Ising chain, with J₁, J₂, J₄, K, L and h

An infinite chain has spins σ = ±1. The energy is the sum over i of w = J₁σᵢ₋₁σᵢ + J₂σᵢ₋₂σᵢ + J₄σᵢ₋₄σᵢ + Kσᵢ₋₃σᵢ₋₁σᵢ + Lσᵢ₋₄σᵢ₋₃σᵢ₋₁σᵢ − hσᵢ. Bound the least energy per site, E₀, over all sequences, for (J₁, J₂, J₄, K, L, h) = (−3, −2, 1, 1, 2, 1), (1, −1, −1, 2, 2, 1) and (−3, 3, 1, 1, −1, 3).

A sequence is a walk v → v′ on 16 states, the last four symbols, and w(x) is the cost of appending x. For any function u, u(v′) − u(v) telescopes, so E₀ ≥ min [w + u(v′) − u(v)] over all steps. Any cycle's mean cost is an upper bound, and the best u reaches the minimum mean cycle.

For (−3, −2, 1, 1, 2, 1), no step is cheaper than appending + to +−++, so E₀ ≥ −3 − 2 + 1 − 1 − 2 − 1 = −8.

v | w(+) | w(−)
++++ | −2 | 2
+++− | −2 | 2
++−+ | 2 | −2
++−− | 2 | −2
+−++ | −8 | 8
+−+− | 4 | −4
+−−+ | −4 | 4
+−−− | 8 | −8
−+++ | −8 | 8
−++− | 0 | 0
−+−+ | −4 | 4
−+−− | 4 | −4
−−++ | −6 | 6
−−+− | −2 | 2
−−−+ | −2 | 2
−−−− | 2 | −2

Write the state as abde. A linear program finds the best polynomial u of each degree.
Karp's algorithm finds the cycle (++++−+−−−−), which gives E₀ ≤ −16/5. Gaps are relative to the full range of the energy per site, from the minimum to the maximum mean cycle, 36/5.
Degree 1, 4 coefficients: nothing is gained, and the gap stays at 67%.
Degree 2, 10 coefficients: u = (9ab + 4ad + 9bd + 8be + 9de)/6 gives E₀ ≥ −11/3, a gap of 6.5%.
Degree 3, 14 coefficients: u = (3b + 3d + 10ab + 9ad + 5ae + 17bd + 11be + 10de + 7abe − 7ade)/10 gives E₀ ≥ −16/5. Then no excess Δ = w + u(v′) − u(v) + 16/5 is negative:

v | u | Δ(+) | Δ(−)
++++ | 34/5 | 6/5 | 0
+++− | 8/5 | 0 | 0
++−+ | 2/5 | 2 | 0
++−− | −18/5 | 32/5 | 28/5
+−++ | −14/5 | 0 | 64/5
+−+− | −4/5 | 22/5 | 0
+−−+ | −12/5 | 4/5 | 36/5
+−−− | 4/5 | 54/5 | 0
−+++ | 2 | 0 | 54/5
−++− | −6/5 | 24/5 | 4/5
−+−+ | −18/5 | 0 | 10
−+−− | 0 | 24/5 | 0
−−++ | −4/5 | 0 | 44/5
−−+− | −12/5 | 0 | 38/5
−−−+ | 2/5 | 0 | 12/5
−−−− | 28/5 | 0 | 6/5

Δ vanishes along −−−− → −−−+ → −−++ → −+++ → ++++ → +++− → ++−+ → +−+− → −+−− → +−−− → −−−−, which repeats (++++−+−−−−), so E₀ = (J₁ + J₂ − 3J₄ − 2K − 3L)/5 = −16/5. No other cycle ties. A cheapest fault, …(++++−+−−−−) − (++++−+−−−−)…, pays 6/5 on −−−− → −−−−. Now vary J₄ alone. As E₀ is concave, certificates at the crossings and limits (not shown) prove the whole table.

a ground state | E₀ | range
(+) | J₄ − 3 | J₄ ≤ 0
(++++−) | (J₄ − 15)/5 | 0 ≤ J₄ ≤ 1/2
(++++−+−−−−) | (−13 − 3J₄)/5 | 1/2 ≤ J₄ ≤ 11/4
(++++−−−−) | (−3 − 2J₄)/2 | J₄ ≥ 11/4

For (1, −1, −1, 2, 2, 1), no step is cheaper than appending + to +++−, so E₀ ≥ −1 − 1 − 1 − 2 − 2 − 1 = −8.

v | w(+) | w(−)
++++ | 2 | −2
+++− | −8 | 8
++−+ | 4 | −4
++−− | −6 | 6
+−++ | −6 | 6
+−+− | 0 | 0
+−−+ | −4 | 4
+−−− | 2 | −2
−+++ | 0 | 0
−++− | −2 | 2
−+−+ | 2 | −2
−+−− | 0 | 0
−−++ | 0 | 0
−−+− | −2 | 2
−−−+ | 2 | −2
−−−− | 0 | 0

Karp's algorithm finds the cycle (+++−+−), which gives E₀ ≤ −8/3. Gaps are relative to the full range, 17/3.
Degree 1, 4 coefficients: u = (−8a − 7b − 4d)/3 gives E₀ ≥ −16/3, a gap of 47%.
Degree 2, 10 coefficients: u = (9ab + 31be − 25a − 34b − 24d − e − ad − 5ae − 9de)/22 gives E₀ ≥ −38/11, a gap of 14%.
Degree 3, 14 coefficients: u = (6be + 5abe − 3a − 4ab − 5bd − 5de − 6ade)/6 gives E₀ ≥ −8/3. Then no excess Δ = w + u(v′) − u(v) + 8/3 is negative:

v | u | Δ(+) | Δ(−)
++++ | −2 | 14/3 | 2/3
+++− | −2 | 0 | 26/3
++−+ | 10/3 | 2/3 | 0
++−− | −4 | 0 | 12
+−++ | −8/3 | 0 | 34/3
+−+− | 14/3 | 0 | 0
+−−+ | −2/3 | 0 | 8
+−−− | −2/3 | 4 | 2/3
−+++ | 2/3 | 0 | 0
−++− | 0 | 4 | 2/3
−+−+ | 2 | 0 | 10/3
−+−− | 2 | 0 | 0
−−++ | 2/3 | 8/3 | 2
−−+− | 2/3 | 2 | 6
−−−+ | −4/3 | 20/3 | 8/3
−−−− | −2/3 | 2 | 8/3

Δ vanishes along +−+− → −+−+ → +−++ → −+++ → +++− → ++−+ → +−+−, which repeats (+++−+−), so E₀ = (J₂ + J₄ − J₁ − K − L − h)/3 = −8/3. No other cycle ties. A cheapest fault, …(+++−+−) ++++−+− (+++−+−)…, pays 2/3 on ++++ → +++−. Now vary J₄ alone.

a ground state | E₀ | range
(+++−) | (2J₄ − 3)/2 | J₄ ≤ −5/4
(+++−+−) | (J₄ − 7)/3 | −5/4 ≤ J₄ ≤ −4/5
(++++−+−) | (−19 − J₄)/7 | −4/5 ≤ J₄ ≤ −1/10
(++++−+−−) | (−11 − 2J₄)/4 | −1/10 ≤ J₄ ≤ 9/2
(++−+−−+−) | (−1 − 2J₄)/2 | J₄ ≥ 9/2

For (−3, 3, 1, 1, −1, 3), no step is cheaper than appending + to −−−+, so E₀ ≥ −3 − 3 − 1 − 1 − 1 − 3 = −12.

v | w(+) | w(−)
++++ | −2 | 2
+++− | 4 | −4
++−+ | −8 | 8
++−− | −2 | 2
+−++ | −2 | 2
+−+− | 4 | −4
+−−+ | −8 | 8
+−−− | −2 | 2
−+++ | −2 | 2
−++− | 0 | 0
−+−+ | −8 | 8
−+−− | −6 | 6
−−++ | −6 | 6
−−+− | 4 | −4
−−−+ | −12 | 12
−−−− | −2 | 2

Karp's algorithm finds the cycle (+++−−), which gives E₀ ≤ −18/5. Gaps are relative to the full range, 48/5.
Degree 1, 4 coefficients: u = 2d gives E₀ ≥ −8, a gap of 46%.
Degree 2, 10 coefficients: u = (6a + 10b + 12d + 11e − 2ab − 6ad − 6be + 7de)/5 gives E₀ ≥ −18/5. Then no excess Δ = w + u(v′) − u(v) + 18/5 is negative:

v | u | Δ(+) | Δ(−)
++++ | 32/5 | 8/5 | 4/5
+++− | 8/5 | 36/5 | 0
++−+ | 6/5 | 0 | 32/5
++−− | 2 | 0 | 0
+−++ | 28/5 | 16/5 | 12/5
+−+− | −4 | 44/5 | 8/5
+−−+ | 2/5 | 0 | 32/5
+−−− | −18/5 | 0 | 0
−+++ | 36/5 | 4/5 | 0
−++− | 12/5 | 12/5 | 16/5
−+−+ | −14/5 | 4 | 52/5
−+−− | −2 | 0 | 8
−−++ | 24/5 | 0 | 36/5
−−+− | −24/5 | 48/5 | 12/5
−−−+ | −26/5 | 8/5 | 16
−−−− | −46/5 | 28/5 | 28/5

Δ vanishes along ++−− → +−−+ → −−++ → −+++ → +++− → ++−−, which repeats (+++−−), so E₀ = (J₁ − 3J₂ + J₄ − 3K + L − h)/5 = −18/5. No other cycle ties. A cheapest fault, …(+++−−) ++++−− (+++−−)…, pays 4/5 on −+++ → ++++ and 4/5 on ++++ → +++−, or 8/5 in all. Now vary K alone.

a ground state | E₀ | range
(+) | K − 3 | K ≤ −1/3
(+++−−−) | −10/3 | −1/3 ≤ K ≤ 5/9
(+++−−) | (−15 − 3K)/5 | 5/9 ≤ K ≤ 45/7
(+++−+−−) | (−3 − 7K)/7 | K ≥ 45/7